Two charged anyons with statistics parameter 1/3 in a trap, between two solvable couplings

Two anyons in a plane gain the phase exp(iπα), α = 1/3, on exchange, and their wavefunction vanishes at contact. They have H = ½(p₁² + p₂² + r₁² + r₂²) + V in oscillator units, with V = 4/r at distance r. E is the lowest level with relative angular momentum α and an unexcited centre of mass.

Bounds are rounded outwards (lower ones down, upper ones up), and λ's fraction of the way between the solvable couplings is rounded down. Relative errors come from the printed numbers.

Write the state as f(r) times the free r^(1/3) exp(−r²/4). On f, H = 7/3 + K + V, and means ⟨…⟩ have the weight r^(5/3) exp(−r²/2). Here Krᵏ = k rᵏ − k(k + 2/3) rᵏ⁻². With V = λ/r and ε = E − 7/3, f = Σcₖrᵏ needs k(k + 2/3)cₖ = λcₖ₋₁ + (k − 2 − ε)cₖ₋₂, with c₀ = 1.

To end at degree 2 the series needs ε = 2, and then c₁ = (3/5)λ, c₂ = −3/8 + (9/80)λ² and c₃ = −(39/440)λ + (9/880)λ³. The largest zero of c₃, λ² = 26/3, λ ≈ 2.94392, gives the nodeless ground state f ≈ 1 + 1.766r + 0.6000r².

To end at degree 3 the series needs ε = 3, and then c₁ = (3/5)λ, c₂ = −9/16 + (9/80)λ², c₃ = −(141/880)λ + (9/880)λ³ and c₄ = 27/896 − (9/616)λ² + (27/49280)λ⁴. The largest zero of c₄, λ² = 40/3 + √(1105/9), λ ≈ 4.94104, gives likewise f ≈ 1 + 2.965r + 2.184r² + 0.4420r³.

ε(λ) is concave, being a minimum of linear functions, and λ = 4 lies at least 0.52880 of the way from 2.94392 to 4.94104, so ε ≥ 2 + 0.52880 ≥ 2.528. The two exact states, used as trial states, give the tangents 2 + 1.05608 × 0.54611 ≤ 2.577 and 3 − 0.94104 × 0.46375 ≤ 2.564, whose slopes are their means of 1/r. The chord can be rescaled. Give the first problem 0.49 of the relative kinetic energy and 0.379 of the trap, and the second the rest. They use 2.94392(0.49³ × 0.379)^¼ + 4.94104(0.51³ × 0.621)^¼ ≈ 3.9999 of λ, so ε ≥ (10/3)√(0.49 × 0.379) + (13/3)√(0.51 × 0.621) − 4/3 ≥ 2.5418.

At λ = 4 itself, take ε = 2.483, the best from a scan, and stop at degree 3, working with exact coefficients and rounding only for display:
f ≈ 1 + 2.4r + 1.3344r² + 0.16169r³
(K + V − 2.483)f ≈ 0.002212r² + 0.08359r³.
Both are positive, so Barta gives ε ≥ 2.483.
With 3.048 and degree 2:
f ≈ 1 + 2.4r + 1.2285r²
(K + V − 3.048)f ≈ −0.001200r − 1.287r².
Their signs differ everywhere, so the mean energy is lower and ε ≤ 3.048.

⟨Krᵏ⟩ = 0 and ⟨r⟩ = μ = √2 Γ(11/6)/Γ(4/3) ≈ 1.489719 give ⟨r²⟩ = 8/3, ⟨r³⟩ = (11/3)μ, ⟨r⁴⟩ = 112/9, ⟨r⁵⟩ = (187/9)μ and ⟨r⁶⟩ = 2240/27. So Barta's unrounded f has ⟨f²⟩ ≈ 114.73, mean 2.483 + 0.066332 and variance 0.000753. The series ends at degree 4 with one change of sign at λ ≈ 3.295, where the second level is therefore at least 4, and it rises with λ, so Temple subtracts 0.000753/(4 − 2.549332).

Against the estimate ε ≈ 2.54891897 from 14 powers:
method | ε | relative error
chord | ≥ 2.528 | 0.82%
rescaled chord | ≥ 2.5418 | 0.28%
series of degree 3 | ≥ 2.483 | 2.6%
Temple | ≥ 2.54881 | 0.0043%
better tangent | ≤ 2.564 | 0.59%
series of degree 2 | ≤ 3.048 | 20%
mean of Barta's f | ≤ 2.54934 | 0.017%
Hence 4.88214 ≤ E ≤ 4.88268.